Band minimum with Raman-type spin–orbit coupling, in a square lattice with plane group p4

A spin-½ particle in the infinite plane has H = p² + 0.3 p₁σy + 0.05 σz + V, where p₁ and p₂ are the components of −i∇ along ∇x and across it (on the side of ∇y), and

V = 0.2 C₁ − 0.1 C₂ + 0.05 C₃
C₁ = cos x + cos y
C₂ = cos 2x + cos 2y
C₃ = cos(2x + y) + cos(x − 2y)

Lengths are in units of a/2π and energies of (2πħ/a)²/2m, for a square of side a. Reciprocal vectors G = (h, j) have integer entries, and |G|² = h² + j². Bound its least energy E₁ over all Bloch vectors. Γ is the point k = 0.

Bounds are rounded outwards (lower ones down, upper ones up), and squared distances are rounded up. Percentages come from the printed numbers.

Term by term, V ≥ v = −(0.2×2 + 0.1×2 + 0.05×2) = −0.7. First bound E₀, the least energy of p² + V, whose eigenfunction is positive and so fully symmetric.

function | t = p² | mean square
f₁ = 1 | 0 | 1
f₂ = cos x + cos y | 1 | 1
f₃ = cos x cos y | 2 | 1/4
f₄ = cos 2x + cos 2y | 4 | 1
f₅ = cos(2x + y) + cos(x − 2y) | 5 | 1
f₆ = cos(2x − y) + cos(x + 2y) | 5 | 1
f₇ = cos 2x cos 2y | 8 | 1/4
f₈ = cos 3x + cos 3y | 9 | 1
f₉ = cos(3x + y) + cos(x − 3y) | 10 | 1

C₁f₁ = f₂
C₂f₁ = f₄
C₃f₁ = f₅
Vf₁ = 0.2 f₂ − 0.1 f₄ + 0.05 f₅
C₁f₂ = f₁ + 2 f₃ + (1/2) f₄
C₂f₂ = (1/2) f₂ + (1/2) f₅ + (1/2) f₆ + (1/2) f₈
C₃f₂ = f₃ + (1/2) f₄ + f₇ + (1/2) f₉
Vf₂ = 0.2 f₁ − 0.05 f₂ + 0.45 f₃ + 0.125 f₄ − 0.05 f₅ − 0.05 f₆ + 0.05 f₇ − 0.05 f₈ + 0.025 f₉

Orthogonal to f₁ and f₂, p² + V ≥ t + v ≥ 2 − 0.7 = 1.3. So E = −0.048 is a lower bound if the Schur complement of p² + V − E on f₁ and f₂ is nonnegative. Each other function lowers that by at most the product of its couplings over t + v − E, which leaves [[a, b], [b, c]], with
a = 0.048 − 0.01/3.348 − 0.0025/4.348 ≥ 0.0444
c = 0.998 − 0.050625/1.348 − 0.015625/3.348 − 0.005/4.348 − 0.000625/7.348 − 0.0025/8.348 − 0.000625/9.348 ≥ 0.9541
|b| = |0.2 + 0.0125/3.348 + 0.0025/4.348| ≤ 0.2044
As a > 0 and ac ≥ b², E₀ ≥ −0.048. From above, f₁ + u f₂ has energy (0.4 u + 0.95 u²)/(1 + u²), and u = −0.2 gives E₀ ≤ −0.040. More functions give −0.04614 ≤ E₀ ≤ −0.04613.

Without V the least energy is min [p² − √(0.09 p² + 0.0025)] = −0.05, so E₁ ≥ −0.7500. Multiplying the minimizing spinor plane wave by that eigenfunction gives E₁ ≤ E₀ − 0.05 ≤ −0.0961. Completing squares, H = (p₁ + 0.15σy)² + p₂² − 0.0225 + 0.05σz + V. A gauge field, even a matrix one, can't bring the kinetic energy below that of the spinor's modulus, so this diamagnetic inequality gives E₁ ≥ E₀ − 0.0225 − 0.05 ≥ −0.1187. Or give a share s of p² to the spin terms and the rest to V, and add the two parts' least energies. These rows include the best of s = 0.1, 0.2, …, 0.9:

s | spin part ≥ | lattice part ≥ | E₁ ≥
0.2 | −0.1181 | −0.0585 | −0.1766
0.4 | −0.0674 | −0.0793 | −0.1467
0.6 | −0.0542 | −0.1208 | −0.1750

V's symmetries that keep the two axes, with the spin turned to match, leave 1/2 of the zone, a quadrilateral with corners X = (0, 1/2), X′ = (0, −1/2), M = (1/2, 1/2) and M′ = (1/2, −1/2). Keep 74 spinor waves, and use H ≥ p² − 0.3 |p| − 0.75 on the rest, with |p| ≥ |G| − max |k|, in a Schur complement at energy 0.5, to get a lower matrix. Cut the domain into cells, and let μ be the lower matrix's least eigenvalue at k, which is at most the lowest band there. For any point c, μ − |k − c|² is concave in k, so its least value at the corners bounds the whole cell. With rounded entries, eight triangles give E₁ ≥ −0.1063:

corners | μ there | c | squared distance to c | least difference
(0, −1/4), X′, (1/8, −1/4) | −0.0425, 0.0618, −0.0391 | (0.05, −0.25) | 0.0025, 0.0650, 0.0057 | −0.0450
(0, 0), (0, −1/4), (1/8, −1/4) | −0.0981, −0.0425, −0.0391 | (0.02, −0.03) | 0.0013, 0.0488, 0.0595 | −0.0994
(0, 0), (1/8, −1/4), (1/4, 0) | −0.0981, −0.0391, −0.0768 | (0.08, 0) | 0.0064, 0.0646, 0.0289 | −0.1057
X, (0, 0), (1/8, 1/4) | 0.0618, −0.0981, −0.0391 | (0, 0.09) | 0.1681, 0.0081, 0.0413 | −0.1063
X, M, (1/4, 0) | 0.0618, 0.1619, −0.0768 | (0.18, 0.14) | 0.1620, 0.2320, 0.0245 | −0.1013
(1/8, 1/4), (0, 0), (1/4, 0) | −0.0391, −0.0981, −0.0768 | (0.08, 0) | 0.0646, 0.0064, 0.0289 | −0.1057
(1/4, 0), X′, M′ | −0.0768, 0.0618, 0.1619 | (0.18, −0.14) | 0.0245, 0.1620, 0.2320 | −0.1013
(1/4, 0), M, M′ | −0.0768, 0.1619, 0.1619 | (0.4, 0) | 0.0225, 0.2600, 0.2600 | −0.0993

Ritz's value at Γ gives E₁ ≤ −0.098035. The slack is the distance to the best upper bound, as a share of E₀ − E₁ ≈ 0.0519. Now bisect the worst cell repeatedly, each half keeping its parent's bound if that is better. Here the corner values and distances aren't rounded.

method | E₁ ≥ | slack | time
diamagnetic | −0.1187 | 40% | –
sharing, s = 0.4 | −0.1467 | 94% | –
two triangles | −0.2107 | 217% | 12 ms
eight triangles | −0.1062 | 16% | 66 ms
30 triangles | −0.09822 | 0.36% | 0.3 s
120 triangles | −0.098037 | 0.0039% | 1.1 s

So −0.098037 ≤ E₁ ≤ −0.098035. The spin terms gain between 1.03 and 1.04 times what they do without V. At other couplings:

spin–orbit terms times | E₀ − E₁ | without V | a near-best k
0.5 | [0.0504, 0.0505] | 0.0500 | (0, 0)
1 | [0.0518, 0.0520] | 0.0500 | (0, 0)
1.5 | [0.0647, 0.0648] | 0.0630 | (0.19, 0)